Sobolev's inequality for an ellipsoidal well

A particle in three dimensions has H = −∇² − λv (ħ²/2m = 1), with v = 1/(s² + 1)³ and s² = 3x² + 2xy + 4y² + 2yz + 4z². Enclose the coupling λ* above which it binds.

Bounds are rounded outwards (lower ones down, upper ones up). Their gap and ratio come from the rounded numbers as printed.

Sobolev's inequality ∫|∇ψ|² ≥ 3(π/2)^(4/3)‖ψ‖₆² and Hölder's exclude binding while λ(∫v^(3/2))^(2/3) ≤ 3(π/2)^(4/3). The form s² has the matrix [[3, 1, 0], [1, 4, 1], [0, 1, 4]], with determinant 41 and trace 11. As ∫s²v^(3/2) ds = 8/105, ∫v^(3/2) = 4π·(8/105)/√41 = 32√41·π/4305, and λ* ≥ 3(452025π²/16384)^(1/3) > 19.44.

For a trial function f(s), cut off far out, |∇s|² averages to a third of the trace. Here f = 1/√(s² + 1) has ∫s²f′² ds = 3π/16 and ∫s²vf² ds = π/32, so λ* ≤ (11/3)·(3π/16)/(π/32) = 22.

So 19.44 ≤ λ* ≤ 22.00, a gap of 12% of the upper bound. The bounds' ratio is 1.13, of which a factor 1.06 is the arithmetic over the geometric mean of the matrix's eigenvalues.